Replacing the long-range repulsion in a 10-dot piece of the triangular lattice by a short-range lower bound

The dots, with one orbital each, lie on a triangular grid:

   1   2   3
 4   5   6   7
   8   9  10

The 19 nearest-neighbour bonds are 1–2–3, 4–5–6–7, 8–9–10, 1–4, 1–5, 2–5, 2–6, 3–6, 3–7, 4–8, 5–8, 5–9, 6–9, 6–10 and 7–10. The Hamiltonian is H = −t Σ hᵢⱼ + U Σ nᵢ↑nᵢ↓ + Σ Vᵢⱼnᵢnⱼ, where hᵢⱼ = Σσ (c†ᵢσ cⱼσ + h.c.) hops along a bond. Here t = 1 and U = 4, so energies are in units of t. The last sum has each pair of dots once. At r spacings apart, Vᵢⱼ is 1.6/r rounded to 0.01.

E₀ is the lowest energy of this finite extended Hubbard model with three electrons. How much of the repulsion can a short-range model keep, while staying below it as an operator?

Bounds are rounded outwards (lower ones down, upper ones up), and the uniform repulsion W is rounded down. Errors come from the printed numbers.

Up to one-body terms the repulsion is ½Σᵢⱼ Vᵢⱼnᵢnⱼ, with Vᵢᵢ = U. Its rows for inequivalent dots are:
dot 1: 4.00, 1.60, 0.80, 1.60, 1.60, 0.92, 0.60, 0.92, 0.80, 0.60
dot 2: 1.60, 4.00, 1.60, 0.92, 1.60, 1.60, 0.92, 0.80, 0.92, 0.80
dot 4: 1.60, 0.92, 0.60, 4.00, 1.60, 0.80, 0.53, 1.60, 0.92, 0.60
dot 5: 1.60, 1.60, 0.92, 1.60, 4.00, 1.60, 0.80, 1.60, 1.60, 0.92

Put xᵢ = nᵢ − ρᵢ, with ρ = (0.26, 0.23, 0.26, 0.34, 0.41, 0.41, 0.34, 0.26, 0.23, 0.26) rounded from the symmetry-averaged density of H's numerical ground state, so that Σxᵢ = 0; all eigenvalues below are on such neutral vectors. If V − W is positive semidefinite on them, dropping ½x·(V − W)x can only lower the energy. This is Onsager's argument, and it leaves the repulsion W and a one-body potential. The simpler model's ground state, tried in the full H, also gives an upper bound. A uniform on-site W can be as large as V's least eigenvalue, 1.770, whose charge pattern is (0.27, −0.44, 0.27, −0.32, 0.22, 0.22, −0.32, 0.27, −0.44, 0.27). With W = 1.76, the dropped term's mean in H's numerical ground state is spread over V's eigenvectors as follows.

eigenvalue v | ⟨x²⟩ along it | ½(v − 1.76)⟨x²⟩
1.770 | 0.2741 | 0.001
1.847 | 0.3543 | 0.015
2.044 | 0.2393 | 0.034
2.119 | 0.3216 | 0.058
2.281 | 0.3105 | 0.081
2.880 | 0.2421 | 0.136
3.109 | 0.2389 | 0.161
4.316 | 0.2014 | 0.257
5.424 | 0.1184 | 0.217

A small semidefinite program then chooses, for each of two ranges, a W that is positive semidefinite on neutral vectors and makes that mean nearly least, and V − W ⪰ 0 is checked exactly after rounding. The table has one entry of each symmetry class where some W isn't 0.

dot or pair | V | W on-site | W up to one bond
1 | 4.00 | 1.88 | 2.87
2 | 4.00 | 1.51 | 2.71
4 | 4.00 | 1.89 | 3.03
5 | 4.00 | 1.82 | 2.82
1–2 | 1.60 | 0 | 0.53
1–4 | 1.60 | 0 | 0.66
1–5 | 1.60 | 0 | 0.54
2–5 | 1.60 | 0 | 0.54
4–5 | 1.60 | 0 | 0.60
5–6 | 1.60 | 0 | 0.52

Each interacting model's energy is certified by Cholesky factorization in every spin sector, in about 0.03 s. The best determinant found gives −6.622, which is 0.134 above the last row's upper bound. Errors are measured from that bound, as shares of this correlation energy.

W | largest eigenvalue of V − W | dropped term's mean in H's state | Σ⟨nᵢ↑nᵢ↓⟩ in the simpler model | E₀ ≥ | E₀ ≤ | lower bound's error
none (Hartree) | 5.42 | 2.985 | 0.20 | −9.875 | −6.584 | 2328%
uniform on-site | 3.66 | 0.960 | 0.14 | −7.758 | −6.709 | 748%
on-site | 3.55 | 0.908 | 0.14 | −7.707 | −6.708 | 710%
up to one bond | 1.11 | 0.188 | 0.13 | −6.949 | −6.752 | 144%
all of V | 0.00 | 0.000 | 0.12 | −6.757 | −6.756 | –

Cutting V off in the fluctuations x, while keeping the one-body potential, isn't safe. Taking U alone or U and the bonds' Vᵢⱼ as W leaves least eigenvalues of −2.23 and −2.32 in V − W, and gives energies of about −5.182 and −6.550, both above E₀.